Ground-state phase diagram of the Ising model on the trillium lattice

The infinite trillium lattice has sites (2,1,−1), (0,0,0), (−1,2,1), (1,−1,2), repeated with periods (4,0,0), (0,4,0) and (0,0,4), with metric R² = x² + y² + z². Each site has a spin σ = ±1, and H = Σ J σᵢσⱼ, counting each pair once, with couplings labelled by symmetry class.

class | R² | example | pairs per site
1 | 6 | (2,1,−1) to (0,0,0) | 3
4 | 22 | (0,0,0) to (−3,3,2) | 3

Bound the ground-state energy per site, E₀, for all real J₁ and J₄.

With spatial averages C = ⟨σᵢσⱼ⟩, the energy per site is E = 3J₁C₁ + 3J₄C₄. An inequality that holds in every state of a small cluster can be averaged over all the cluster's symmetry images. That makes it a linear constraint on these moments in any configuration, periodic or not. Below, a, b, c, … are the values on a cluster's sites, in order, and brackets give the classes of their pairs.

On the triangle a (2,1,−1), b (0,0,0), c (−1,−2,1) [ab, bc in class 1; ac in 4], ⟨(a−b+c)²⟩ = 3 − 4C₁ + 2C₄ ≥ 1, as the sum is odd, so L₁ = 1 − 2C₁ + C₄ ≥ 0.
On the sites of L₁, (a+b+c)² ≥ 1 gives L₂ = 1 + 2C₁ + C₄ ≥ 0.
On the equilateral triangle a (−2,1,−1), b (0,0,0), c (−1,2,1) [all pairs in class 1], (a+b+c)² ≥ 1 gives L₃ = 1 + 3C₁ ≥ 0.
On a (0,0,0), b (−2,1,−1), c (1,3,2), d (4,0,0), e (2,−3,3) [ab in 1; bc, cd, de, ea in 4], one of a ≠ b, b = c, c = d, d = e, e = a must fail. Their failure rates obey (1 + C₁)/2 + 4(1 − C₄)/2 ≥ 1, or L₄ = 3 + C₁ − 4C₄ ≥ 0.
On a (1,3,−2), b (4,0,0), c (0,4,0), d (4,4,0), e (3,−2,1), f (3,2,1), g (3,6,1), k (1,3,2), l (−2,1,3), m (2,1,3), o (6,1,3), p (0,0,4), r (4,0,4), s (0,4,4), t (1,3,6), add these lines, whose means follow the arrows:
  2(fk + fm + km) + bf + ck + df + ks + mp + mr → 12C₁
  2(bk + cm + dm + fp + fs + kr) + ab + ag + cl + do + eo + ep + gs + lt + rt → 21C₄
  br + cd + ps − (bd + cs + pr) → 0, in a further class 3, with R² = 16
Over 2¹⁵ states the least sum is −15, so L₅ = 5 + 4C₁ + 7C₄ ≥ 0.
On a (2,1,−1), b (2,5,−1), c (4,0,0), d (0,4,0), e (4,4,0), f (−1,2,1), g (3,2,1), k (1,−1,2), l (5,−1,2), m (1,3,2), o (5,3,2), p (2,1,3), r (2,5,3), s (0,0,4), t (4,0,4), u (0,4,4), v (−1,2,5), w (3,2,5), add:
  3(ag + fm + gm + go + gp + kp + mp + mr + pw) + 2(ac + cg + df + dm + eg + eo + ks + mu + ps + pt + ru + tw) + bd + be + cl + lt + sv + uv → 57C₁
  4(ao + fr + kw) + 3(al + bf + bo + cm + dp + ep + gs + gu + kv + lw + mt + rv) → 48C₄
  ae + bg + bm + co + dr + fu + gl + kt + lp + mv + pv + sw − (ad + af + ak + ck + er + fk + fs + or + ot + ow + rw + uw) → 0, in a further class 2, with R² = 14
  ab + br + ct + de + fv + kl + lo + su + vw − (ap + ce + du + fg + gw + km + mo + pr + st) → 0, in class 3
Over 2¹⁸ states the least sum is −39, so L₆ = 13 + 19C₁ + 16C₄ ≥ 0.

These enclose a polygon with 6 vertices. As E is linear, its least value at a vertex bounds E₀ from below.

vertex | k with Lₖ = 0 | C₁ | C₄ | E
I | 1, 4 | 1 | 1 | 3J₁ + 3J₄
II | 2, 3 | −1/3 | −1/3 | −J₁ − J₄
III | 1, 5 | 1/9 | −7/9 | (J₁ − 7J₄)/3
IV | 3, 4 | −1/3 | 2/3 | 2J₄ − J₁
V | 5, 6 | −11/69 | −43/69 | (−11J₁ − 43J₄)/23
VI | 2, 6 | −3/13 | −7/13 | (−9J₁ − 21J₄)/13

Periodic structures realize these:
I: σ = +1 everywhere.
II: σ = −1 only where y ≡ 1 mod 2 (4-site cell).
III: σ = −1 only where z ≡ 0, 1, 5 mod 6 (12-site cell).
IV: σ = −1 only where y − z ≡ 0, 1, 5, 6, 10, 12 mod 16 (16-site cell).

No structure was found for V or VI, so the bounds do not meet everywhere. At J₁ = 3, J₄ = 2, for example, VI and II give −69/13 ≤ E₀ ≤ −5, a gap of 1.5% of the range of the realized vertices' energies, −5 to 15. A realized vertex is a ground state wherever no adjacent vertex (in brackets) is lower:
I: J₁ + 2J₄ ≤ 0 (III), 4J₁ + J₄ ≤ 0 (IV).
II: J₄ ≥ 0 (IV), J₁ ≥ 2J₄ (VI).
III: J₁ + 2J₄ ≥ 0 (I), 4J₄ ≥ 7J₁ (V).
IV: 4J₁ + J₄ ≥ 0 (I), J₄ ≤ 0 (II).

The last table starts from the box in which each moment has its own range, and admits the Lₖ by cluster size. It counts the region's vertices and those that a structure realizes. The searches whose results were kept took 1 s.

inequalities | vertices | realized | relative area
none | 4 | 1 | 3.11
up to 3 sites | 4 | 2 | 1.21
up to 5 sites | 4 | 3 | 1.04
up to 15 sites | 5 | 4 | 1.001
up to 18 sites | 6 | 4 | 1.000